A waveguide of width 5 with three bulges

x | 0 | 6 | 8 | 11 | 17 | 21 | 23 | 25 | 28 | 30 | 31 | 33 | 35
ceiling | 5 | 1 | −1 | 1 | 1 | 1 | 3 | −2 | −2 | −1 | −2 | −5 | −5
floor | 0 | −2 | −4 | −4 | −5 | −4 | −5 | −7 | −9 | −9 | −8 | −9 | −10

Two hard walls run straight between these heights, and level beyond them. Bound the eigenvalues λₙ of −∇² below the continuum.

Bounds are rounded outwards (lower ones down, upper ones up), and all levels with the potential V are rounded down. Gaps and percentages come from the printed numbers.

The continuum's edge is π²/25 = 0.3947842. A cross-section of width w costs at least V = π²/w², so the lowest level of −f″ + Vf is a lower bound. Trial states f(x) times the local transverse ground state instead see W = V + (π²(a² + ab + b²)/3 + (a − b)²/4)/w², where a and b are the floor's and ceiling's slopes. So every level of −f″ + Wf is an upper bound (Born–Huang).

x | w | a, b | Ww²
0 to 6 | 5 to 3 | −1/3, −2/3 | 34π²/27 + 1/36 = 12.46
6 to 8 | 3 | −1, −1 | 2π² = 19.74
8 to 11 | 3 to 5 | 0, 2/3 | 31π²/27 + 1/9 = 11.44
11 to 17 | 5 to 6 | −1/6, 0 | 109π²/108 + 1/144 = 9.968
17 to 21 | 6 to 5 | 1/4, 0 | 49π²/48 + 1/64 = 10.09
21 to 23 | 5 to 8 | −1/2, 1 | 5π²/4 + 9/16 = 12.90
23 to 25 | 8 to 5 | −1, −5/2 | 17π²/4 + 9/16 = 42.51
25 to 28 | 5 to 7 | −2/3, 0 | 31π²/27 + 1/9 = 11.44
28 to 30 | 7 to 8 | 0, 1/2 | 13π²/12 + 1/16 = 10.75
30 to 31 | 8 to 6 | 1, −1 | 4π²/3 + 1 = 14.16
31 to 33 | 6 to 4 | −1/2, −3/2 | 25π²/12 + 1/4 = 20.81
33 to 35 | 4 to 5 | −1/2, 0 | 13π²/12 + 1/16 = 10.75

At the energy edge − κ², the solution that decays on the left starts with f′/f = κ. By Sturm, a level lies lower exactly if f has a node or ends with f′/f < −κ. In unit steps, integrate with each step's least V at κ = 0.39, and with its largest W at κ = 0.11. The integration carries unrounded values.

to x | w there | least V | f′/f | largest W | f′/f
1 | 14/3 | 0.395 | 0.390 | 0.572 | 0.261
2 | 13/3 | 0.453 | 0.430 | 0.663 | 0.418
3 | 4 | 0.526 | 0.494 | 0.779 | 0.561
4 | 11/3 | 0.617 | 0.575 | 0.926 | 0.693
5 | 10/3 | 0.734 | 0.668 | 1.121 | 0.827
6 | 3 | 0.888 | 0.774 | 1.384 | 0.975
7 | 3 | 1.097 | 0.899 | 2.193 | 1.317
8 | 3 | 1.097 | 0.920 | 2.193 | 1.344
9 | 11/3 | 0.734 | 0.749 | 1.271 | 0.994
10 | 13/3 | 0.526 | 0.598 | 0.851 | 0.752
11 | 5 | 0.395 | 0.473 | 0.609 | 0.566
12 | 31/6 | 0.370 | 0.409 | 0.399 | 0.373
13 | 16/3 | 0.347 | 0.366 | 0.373 | 0.264
14 | 11/2 | 0.326 | 0.330 | 0.350 | 0.183
15 | 17/3 | 0.307 | 0.297 | 0.330 | 0.109
16 | 35/6 | 0.290 | 0.266 | 0.310 | 0.031
17 | 6 | 0.274 | 0.235 | 0.293 | −0.060
18 | 23/4 | 0.274 | 0.216 | 0.305 | −0.148
19 | 11/2 | 0.299 | 0.223 | 0.334 | −0.233
20 | 21/4 | 0.326 | 0.250 | 0.366 | −0.326
21 | 5 | 0.358 | 0.291 | 0.404 | −0.452
22 | 13/2 | 0.234 | 0.218 | 0.516 | −0.573
23 | 8 | 0.154 | 0.104 | 0.305 | −1.583
24 | 13/2 | 0.154 | 0.011 | 1.006 | node
25 | 5 | 0.234 | 0.002 | 1.700 | –
26 | 17/3 | 0.307 | 0.065 | 0.458 | –
27 | 19/3 | 0.246 | 0.065 | 0.356 | –
28 | 7 | 0.201 | 0.021 | 0.285 | –
29 | 15/2 | 0.175 | −0.046 | 0.219 | –
30 | 8 | 0.154 | −0.144 | 0.191 | –
31 | 6 | 0.154 | −0.277 | 0.393 | –
32 | 5 | 0.274 | −0.339 | 0.832 | –
33 | 4 | 0.395 | −0.286 | 1.301 | –
34 | 9/2 | 0.487 | −0.081 | 0.672 | –
35 | 5 | 0.395 | 0.070 | 0.531 | –

The first ends above −0.39 with no node, so no level is below 0.2426. The second has a node, so λ₁ ≤ 0.3827. These and finer steps give these levels, where with V only the first is a bound:

step | levels with V | with W
1 | 0.2449, 0.3191, 0.3841 | 0.3809
1/4 | 0.2691, 0.3374 | 0.3678, 0.39094
1/32 | 0.2769, 0.3428 | 0.3638, 0.3826

Cutting off a lead 1.5 widths down with a Robin wall of coefficient κ leaves a tail that costs at least its threshold minus κ². So λₙ is at least the smaller of that and the cut region's n-th level, which finite elements bound by Lehmann–Goerisch. The same functions, with tails that decay at the rate κ, give upper bounds. Binding is the edge minus the upper bound.

n | κ | lower | upper | binding/edge | gap/binding
1 | 0.2195 | 0.346572 | 0.346578 | 12.2% | 0.012%
2 | 0.1877 | 0.359529 | 0.359532 | 8.93% | 0.0085%

Neumann cuts at x = 0 and 35 leave level 3 at or above 0.4843, so exactly two levels lie below the edge. Of the binding energies of the first two, in steps of 1/32, V gives 245% and 147%, and W gives 64% and 35%.